Ground-state bootstrap of three planar rotors with chiral coupling

The angles φⱼ have period 2π, and nⱼ = −i ∂/∂φⱼ has no cut-off. H = n₁² + n₂² + 2n₃² + V, with
  V = −cos 2φ₁ + sin(φ₁ − φ₂) − cos 2φ₂ + sin(φ₂ − φ₃) − cos 2φ₃.
Bound the ground energy E₀ on both sides.

Bounds are rounded outwards (lower ones down, upper ones up). Gaps and growth factors come from the printed numbers.

The ground state is invariant under (φ₁, φ₂, φ₃) → (−φ₁, −φ₂ + π, −φ₃) and (φ₁, φ₂, φ₃) → (φ₁ + π, φ₂ + π, φ₃ + π). For an angle θ, write i[H, θ] = 2κm with [θ, m] = i, and V′ = i[m, V]. The stationarity of m sin tθ is the recursion 2κt⟨m cos tθ m⟩ = ⟨V′ sin tθ⟩ − ½κt³⟨cos tθ⟩. For instance, at t = 1:
  θ = 2φ₁: κ = 4, m = 0.5n₁, V′ = sin 2φ₁ + 0.5 cos(φ₁ − φ₂)
    ⟨m cos θ m⟩ = (2 − 8⟨cos 2φ₁⟩ + ⟨sin(φ₁ + φ₂)⟩ − 2⟨cos 4φ₁⟩ + ⟨sin(3φ₁ − φ₂)⟩)/32
  θ = φ₁ − φ₂: κ = 2, m = 0.5n₁ − 0.5n₂, V′ = sin 2φ₁ + cos(φ₁ − φ₂) − sin 2φ₂ − 0.5 cos(φ₂ − φ₃)
    ⟨m cos θ m⟩ = (4⟨cos(φ₁ + φ₂)⟩ − ⟨sin(φ₁ − φ₃)⟩ − 4⟨cos(φ₁ − φ₂)⟩ − 2⟨cos(3φ₁ − φ₂)⟩ + 2⟨sin(2φ₁ − 2φ₂)⟩ − ⟨sin(φ₁ − 2φ₂ + φ₃)⟩ − 2⟨cos(φ₁ − 3φ₂)⟩)/16
  θ = 2φ₂: κ = 4, m = 0.5n₂, V′ = −0.5 cos(φ₁ − φ₂) + sin 2φ₂ + 0.5 cos(φ₂ − φ₃)
    ⟨m cos θ m⟩ = (2 − ⟨sin(φ₁ + φ₂)⟩ − 8⟨cos 2φ₂⟩ + ⟨sin(φ₂ + φ₃)⟩ + ⟨sin(φ₁ − 3φ₂)⟩ − 2⟨cos 4φ₂⟩ + ⟨sin(3φ₂ − φ₃)⟩)/32

For a real periodic F, H is the local energy ε = (H exp F)/exp F plus a positive form in the operators ∂ⱼ − ∂ⱼF. Take
  F = 0.19 cos 2φ₁ − 0.29 sin(φ₁ − φ₂) + 0.19 cos 2φ₂ − 0.24 sin(φ₂ − φ₃) + 0.11 cos 2φ₃
  ∂₁F = −0.38 sin 2φ₁ − 0.29 cos(φ₁ − φ₂)
  ∂₂F = 0.29 cos(φ₁ − φ₂) − 0.38 sin 2φ₂ − 0.24 cos(φ₂ − φ₃)
  ∂₃F = 0.24 cos(φ₂ − φ₃) − 0.22 sin 2φ₃
  ε = −0.3633 − 0.24 cos 2φ₁ + 0.0696 cos(φ₁ − φ₃) + 0.42 sin(φ₁ − φ₂) − 0.24 cos 2φ₂ + 0.0144 sin(φ₂ + φ₃) + 0.28 sin(φ₂ − φ₃) − 0.12 cos 2φ₃ + 0.0722 cos 4φ₁ − 0.1102 sin(3φ₁ − φ₂) − 0.0841 cos(2φ₁ − 2φ₂) + 0.0696 cos(φ₁ − 2φ₂ + φ₃) − 0.1102 sin(φ₁ − 3φ₂) + 0.0722 cos 4φ₂ − 0.0912 sin(3φ₂ − φ₃) − 0.0864 cos(2φ₂ − 2φ₃) − 0.1056 sin(φ₂ − 3φ₃) + 0.0484 cos 4φ₃
A sum of squares proves ε ≥ −1.16, so E₀ ≥ −1.16.

At level L, an operator O combines products of up to L of V's exponentials, and of up to L − 1 with one nⱼ. Every state has ⟨O†O⟩ ≥ 0, and the ground state is stationary and has ⟨O†[H, O]⟩ ≥ 0 too. The least and greatest ⟨H⟩ that they allow bound E₀, by exactly checked semidefinite duals. The gap is from the lower bound to the best trial energy, relative to the energy gained from V, −E₀ ≈ 0.660.

L | operators | lower, from ⟨O†O⟩ alone | lower | upper | gap | seconds
1 | 14 | −1.082 | −0.800 | none | 0.21 | 0.1
2 | 86 | −0.682 | −0.6630 | 2.293 | 0.0052 | 33

Trial states give E₀ ≤ −0.346 (a product state) and E₀ ≤ −0.6596 (all |nⱼ| ≤ 9). With constraints left out at level 2:

restriction | lower | distance from the best trial energy grows by
⟨O†[H, O]⟩ ≥ 0 only at level 1, stationarity kept | −0.676 | ×4.8
no product of two exponentials | −0.703 | ×13
no new operator uses φ₁ − φ₂ | −0.680 | ×6.0

The constraints bound other means too. The last two columns are uncertified.

mean of | certified at level 2, with ⟨H⟩ ≤ the trial energy | an optimum of ⟨O†O⟩ ≥ 0 at level 1 | product state
sin(φ₁ − φ₂) | [−0.420, −0.366] | −0.47 | −0.18
sin(φ₂ − φ₃) | [−0.326, −0.280] | −0.42 | −0.13
cos 2φ₁ | [0.203, 0.238] | 0.36 | 0.18
cos 2φ₂ | [0.180, 0.217] | 0.20 | 0.33

Second-order perturbation theory gives −0.7292, which is provably too low.